Proving Temple's hypothesis for ¹A′, ³A′ and ³A″ in BeHeH⁵⁺ (isosceles triangle with apex angle 90°, R = 1 bohr)

Two electrons move in the continuum around fixed nuclei: He and H are each a distance R from Be, at an angle of 90°, where R = 1. In atomic units Ĥ = h₁ + h₂ + 1/r₁₂, with h = −∇²/2 − 2/r_He − 4/r_Be − 1/r_H. Energies omit the nuclear repulsion, 4/1 + 8/1 + 2/1.414 ≈ 13.414. The point group is Cs, with He at (0.73, 0, 0), Be at (−0.25, −0.20, 0) and H at (−0.45, 0.78, 0). In each of the sectors ¹A′ (totally symmetric), ³A′ and ³A″ (transforming like z), the levels are E₀ ≤ E₁ ≤ …, with each multiplet counted once. How much repulsion must a bound on E₁ keep for Temple's inequality to bound E₀?

Bounds are rounded outwards (lower ones and ρ down, upper ones up). Gaps and widths come from the printed numbers, and the gaps are rounded up.

For a normalized ψ of K symmetrized correlated Gaussians, λ = ⟨Ĥ⟩ is an upper bound and r = (Ĥ − λ)ψ is the residual. If λ < ρ ≤ E₁, then (Ĥ − E₀)(Ĥ − ρ) ≥ 0, which gives Temple's E₀ ≥ λ − ‖r‖²/(ρ − λ). Even with half its kinetic energy, h is certified to stay above −21. So with T the electrons' kinetic energy and any s > 0, Ĥ + c ≥ (T + s)/2 for c = 42 + s/2. Dividing the product by Ĥ + c discounts the residual's short wavelengths, and gives the weighted bound E₀ ≥ λ − μ(ρ + c)/(ρ − λ) for a certified μ ≥ 2⟨r|(T + s)⁻¹|r⟩. Both norms are rounded up far enough to cover the rounding of λ.

The states of h below −1.14 are counted by the eigenvalues above 1 of its Birman–Schwinger kernel. Expanding that in 1950 Sturmians, with a bound on the rest, shows that eigenvalue number 31 is at most 0.961, so there are only 30: 20×a′ + 10×a″. Gaussian orbitals |i⟩ approximate those, and 5×a′ + 2×a″ more, marked °, allow for correlation. Bounds on their residuals prove h ≥ Σ eᵢ|i⟩⟨i| − 1.14(1 − P), where P projects on all 37. These are the main ones used below, with their radius about the centre of charge, their mean inverse distance from each kind of centre (which shows where they sit) and their e:

orbital | √⟨r²⟩ | ⟨1/r_He⟩ | ⟨1/r_Be⟩ | ⟨1/r_H⟩ | e
1a′ | 0.518 | 1.06 | 3.95 | 1.01 | −11.062
2a′ | 0.904 | 2.29 | 1.28 | 0.77 | −6.141
3a′ | 1.05 | 0.85 | 1.20 | 1.61 | −4.924
1a″ | 1.09 | 0.90 | 1.18 | 0.82 | −4.389
4a′ | 1.4 | 0.68 | 1.16 | 0.70 | −3.873
5a′ | 1.4 | 0.98 | 0.92 | 0.78 | −3.010
2a″ | 1.7 | 0.77 | 0.72 | 0.61 | −2.628
7a′ | 1.9 | 0.77 | 0.70 | 0.59 | −2.619
3a″ | 1.8 | 0.60 | 0.68 | 0.69 | −2.493
9a′ | 2.3 | 0.50 | 0.61 | 0.67 | −2.321
4a″ | 2.4 | 0.51 | 0.60 | 0.48 | −2.190
8a″ | 3.1 | 0.41 | 0.41 | 0.38 | −1.482
19a′ | 4.0 | 0.32 | 0.37 | 0.38 | −1.355
11a″° | 1.8 | 1.22 | 1.13 | 0.69 | −0.421
23a′° | 1.7 | 0.91 | 1.39 | 1.74 | −0.366
24a′° | 1.9 | 0.87 | 1.83 | 0.94 | −0.237

Without repulsion a configuration has its bare energy, the sum of its e. A state with an electron outside P is only known to lie above −11.062 − 1.14 = −12.202, a ceiling on every bound from these orbitals. Bazley's projection restores part of the repulsion: by Cauchy–Schwarz, 1/r₁₂ is at least the operator that is (Q r₁₂ Q)⁻¹ on a set Q of configurations and 0 elsewhere, so that replacement lowers every level. A bound is set either by an eigenvalue of the matrix inside Q or by something left outside. Q starts from the lowest two configurations. Each later step adds the lowest one outside if that holds the bound down, and otherwise the one that gains most at that step. The first few give a certificate: with their bare energies D on a diagonal and a rounded matrix M ≥ Q r₁₂ Q, completing squares in D + M⁻¹ − x leaves as many negative ones as there are eigenvalues below x. That is done with the exact M⁻¹ and shown rounded, without terms under 0.0005, and rounding M and x can leave it a little below the table's row for the same configurations. The conclusions use each table's last row, and not these short certificates. Each table also shows how far below λ the two bounds on E₀ fall with that ρ, rounded up.

¹A′ has 25·26/2 (a′⊗a′) + 12·13/2 (a″⊗a″) = 403 configurations. With K = 256 (56 s), λ = −19.8005029, ‖r‖² = 0.951, s = 10, c = 47 and μ = 3.87×10⁻⁶.

added to Q | its bare energy | ρ set by | ρ | ρ − λ | Temple gap | weighted gap
nothing |  | 1a′ 2a′ | −17.203 | 2.5975029 | 0.367 | 0.0000444
(1a′)² | −11.062 − 11.062 = −22.124 | 1a′ 2a′ | −17.203 | 2.5975029 | 0.367 | 0.0000444
1a′ 2a′ | −11.062 − 6.141 = −17.203 | Q's matrix | −16.184 | 3.6165029 | 0.263 | 0.0000330
1a′ 7a′ | −11.062 − 2.619 = −13.681 | Q's matrix | −16.163 | 3.6375029 | 0.262 | 0.0000329
1a′ 5a′ | −11.062 − 3.010 = −14.072 | Q's matrix | −16.152 | 3.6485029 | 0.261 | 0.0000328
(2a′)² | −6.141 − 6.141 = −12.282 | Q's matrix | −16.144 | 3.6565029 | 0.261 | 0.0000327
1a′ 23a′° | −11.062 − 0.366 = −11.428 | Q's matrix | −16.137 | 3.6635029 | 0.260 | 0.0000327
all 403 |  | Q's matrix | −16.046 | 3.7545029 | 0.254 | 0.0000320

Dropping the repulsion already gives ρ > λ. For the first three, with x = −16.164:

rows of M | rows of M⁻¹, to four decimals | diagonal of D + M⁻¹ − x
0.556  −0.123  −0.039 | 1.8552  0.2360  0.0628 | −4.1048
−0.123  1.021  −0.204 | 0.2360  1.0307  0.1143 | −0.0083
−0.039  −0.204  1.920 | 0.0628  0.1143  0.5343 | 3.0173

The quadratic form is about −4.105(v₁ − 0.058v₂ − 0.015v₃)² + 3.018(v₃ + 0.039v₂)² + 0.0007v₂². Outside Q nothing is below 1a′ 3a′ at −15.986, so E₁ ≥ −16.164, against the table's −16.163.

³A′ has 25·24/2 (a′⊗a′) + 12·11/2 (a″⊗a″) = 366 configurations. With K = 256 (54 s), λ = −16.191831, ‖r‖² = 0.981, s = 10, c = 47 and μ = 1.42×10⁻⁵.

added to Q | its bare energy | ρ set by | ρ | ρ − λ | Temple gap | weighted gap
nothing |  | 1a′ 3a′ | −15.986 | 0.205831 | 4.77 | 0.002140
1a′ 2a′ | −11.062 − 6.141 = −17.203 | 1a′ 3a′ | −15.986 | 0.205831 | 4.77 | 0.002140
1a′ 3a′ | −11.062 − 4.924 = −15.986 | Q's matrix | −15.105 | 1.086831 | 0.903 | 0.000417
1a′ 9a′ | −11.062 − 2.321 = −13.383 | Q's matrix | −15.087 | 1.104831 | 0.888 | 0.000411
1a′ 24a′° | −11.062 − 0.237 = −11.299 | Q's matrix | −15.077 | 1.114831 | 0.880 | 0.000407
1a′ 19a′ | −11.062 − 1.355 = −12.417 | Q's matrix | −15.067 | 1.124831 | 0.873 | 0.000404
3a′ 4a′ | −4.924 − 3.873 = −8.797 | Q's matrix | −15.059 | 1.132831 | 0.866 | 0.000401
all 366 |  | Q's matrix | −15.012 | 1.179831 | 0.832 | 0.000385

Dropping the repulsion already gives ρ > λ. For the first three, with x = −15.088:

rows of M | rows of M⁻¹, to four decimals | diagonal of D + M⁻¹ − x
1.121  −0.003  −0.011 | 0.8921  0.0034  0.0049 | −1.2229
−0.003  1.135  −0.250 | 0.0034  0.9040  0.1043 | 0.0060
−0.011  −0.250  2.167 | 0.0049  0.1043  0.4735 | 2.1785

The quadratic form is about 2.179(v₃ + 0.002v₁ + 0.048v₂)² − 1.223(v₁ − 0.003v₂)² + 0.0011v₂². Outside Q nothing is below 1a′ 4a′ at −14.935, so E₁ ≥ −15.088, against the table's −15.087.

³A″ has 25·12 (a′⊗a″) = 300 configurations. With K = 256 (94 s), λ = −14.447890, ‖r‖² = 1.19, s = 10, c = 47 and μ = 3.15×10⁻⁵.

added to Q | its bare energy | ρ set by | ρ | ρ − λ | Temple gap | weighted gap
nothing |  | 1a′ 2a″ | −13.690 | 0.757890 | 1.58 | 0.001385
1a′ 1a″ | −11.062 − 4.389 = −15.451 | 1a′ 2a″ | −13.690 | 0.757890 | 1.58 | 0.001385
1a′ 2a″ | −11.062 − 2.628 = −13.690 | 1a′ 3a″ | −13.555 | 0.892890 | 1.34 | 0.001180
1a′ 3a″ | −11.062 − 2.493 = −13.555 | 1a′ 4a″ | −13.252 | 1.195890 | 0.996 | 0.000889
1a′ 4a″ | −11.062 − 2.190 = −13.252 | Q's matrix | −13.090 | 1.357890 | 0.877 | 0.000787
1a′ 8a″ | −11.062 − 1.482 = −12.544 | Q's matrix | −13.081 | 1.366890 | 0.871 | 0.000782
1a′ 11a″° | −11.062 − 0.421 = −11.483 | Q's matrix | −13.067 | 1.380890 | 0.862 | 0.000775
all 300 |  | Q's matrix | −13.045 | 1.402890 | 0.849 | 0.000763

Dropping the repulsion already gives ρ > λ. For the first three, with x = −13.091:

rows of M | rows of M⁻¹, to four decimals | diagonal of D + M⁻¹ − x
1.140  −0.111  −0.086 | 0.8861  0.0582  0.0430 | −1.4739
−0.111  1.684  0.007 | 0.0582  0.5977  0.0005 | −0.0013
−0.086  0.007  1.761 | 0.0430  0.0005  0.5700 | 0.1060

The quadratic form is about −1.474(v₁ − 0.040v₂ − 0.029v₃)² + 0.107(v₃ + 0.020v₂)² + 0.0009v₂². Outside Q nothing is below 1a′ 4a″ at −13.252, so E₁ ≥ −13.252.

Below, E₀ is enclosed by λ and the smallest gap. Separate Ritz calculations bound E₁ from above. The width of E₀'s enclosure is given relative to the ionization energy (the ion's ground energy, from a separate trial function, less this level's upper bound: −11.052 + 19.800 = 8.748 for ¹A′, −11.052 + 16.191 = 5.139 for ³A′, −11.052 + 14.447 = 3.395 for ³A″).

sector | leading configurations of E₀ → E₁ (uncertified) | E₀ | width | E₁ | E₁ − E₀
¹A′ | (1a′)² (98%) → 1a′ 2a′ (97%) | [−19.8005349, −19.8005029] | 0.00037% | [−16.046, −15.935] | [3.754, 3.866]
³A′ | 1a′ 2a′ (over 99%) → 1a′ 3a′ (98%) | [−16.192216, −16.191831] | 0.0075% | [−15.012, −14.976] | [1.179, 1.217]
³A″ | 1a′ 1a″ (98%) → 1a′ 2a″ (96%) | [−14.448653, −14.447890] | 0.022% | [−13.045, −13.010] | [1.402, 1.439]

The second Ritz value of ψ's Gaussians, −15.929 in ¹A′, −14.937 in ³A′ and −12.968 in ³A″, is above E₁ and would be a false ρ. The lowest triplet is ³A′, as the same methods give ³A″ ≥ −14.448653.